An electron in a nanocrystal of tetrahedral symmetry with 22 facets

In nm, the crystal is cut out by x ≤ 5, x + y ≤ 6 and x + y + z ≤ 8, with their images under permutations of x, y and z and changes of two signs. Bound the lowest eigenvalue λ of the continuum −∇² with hard walls, and the confinement energy 38.1λ/m meV for an effective mass of m = 0.13 electron masses.

Bounds are rounded outwards (lower ones down, upper ones up). Gaps, percentages and energies in meV come from the printed bounds.

facet | copies | corners | area | distance from (0, 0, 0) | copies×area/distance
x = 5 | 6 | (5, −1, −1), (5, 1, −1), (5, 1, 1), (5, −1, 1) | 4 | 5 | 24/5
x + y = 6 | 12 | (5, 1, −1), (3, 3, −3), (1, 5, −1), (1, 5, 1), (2, 4, 2), (4, 2, 2), (5, 1, 1) | 15√2 | 3√2 | 60
x + y + z = 8 | 4 | (4, 2, 2), (2, 4, 2), (2, 2, 4) | 2√3 | 8√3/3 | 3

The volume is 40 + 360 + 64/3 = 1264/3, and a ball of that volume has a lower level (Faber–Krahn), so λ ≥ 0.4563. A trial state that is constant on scaled copies of the surface gives λ ≤ π²Σ(area/distance)/(3×volume) ≈ π²×67.8000/(3×421.333), at most 0.5294.

The section at height z or −z has the area S = 68 for 0 ≤ z ≤ 1, 72 − 4z² for 1 ≤ z ≤ 2, 92 − 16z − z² for 2 ≤ z ≤ 3, 128 − 40z + 3z² for 3 ≤ z ≤ 4 and 144 − 48z + 4z² for 4 ≤ z ≤ 5. By Faber–Krahn in the plane it costs at least V = (2.4048255…)²π/S, so the lowest level of −f″ + Vf is a lower bound. With each slab's least V, integrate −f″ + Vf = 0.419f downwards from f(5) = 0:

down to z | largest S | V ≥ | −f′/f
4.75 | 6.250 | 2.90 | 4.20
4.5 | 9.000 | 2.01 | 2.27
4.25 | 12.25 | 1.48 | 1.63
4 | 16.00 | 1.13 | 1.29
3.75 | 20.19 | 0.899 | 1.07
3.5 | 24.75 | 0.734 | 0.905
3.25 | 29.69 | 0.611 | 0.777
3 | 35.00 | 0.519 | 0.672
2.75 | 40.44 | 0.449 | 0.582
2.5 | 45.75 | 0.397 | 0.503
2.25 | 50.94 | 0.356 | 0.433
2 | 56.00 | 0.324 | 0.369
1.75 | 59.75 | 0.304 | 0.311
1.5 | 63.00 | 0.288 | 0.258
1.25 | 65.75 | 0.276 | 0.209
1 | 68.00 | 0.267 | 0.162
0.75 | 68.00 | 0.267 | 0.119
0.5 | 68.00 | 0.267 | 0.079
0.25 | 68.00 | 0.267 | 0.040
0 | 68.00 | 0.267 | 0.0019

With no node and f still growing at the middle, λ ≥ 0.419. Among states even under x ↔ y and x ↔ −y, Liu's Crouzeix–Raviart bound (11766 faces) puts the first two levels above 0.440 and 0.835. Given the second, Lehmann–Goerisch turns each Ritz upper bound into a lower one, here with polynomials on 84 tetrahedra:

degree | functions | lower | upper | gap/upper | time
2 | 110 | 0.458 | 0.487 | 6.0% | 20 ms
3 | 372 | 0.4733 | 0.4744 | 0.23% | 50 ms
4 | 884 | 0.47382 | 0.47408 | 0.055% | 0.1 s
6 | 2994 | 0.473956 | 0.473998 | 0.0089% | 0.8 s

With 0.473956 ≤ λ ≤ 0.473998, the energy is 138.905 to 138.918 meV, of which Faber–Krahn proves 96% and the slices 88%. The lowest level that is odd under x ↔ y lies in [0.9647, 0.9659], by the same method, so it is 143.81 to 144.18 meV higher.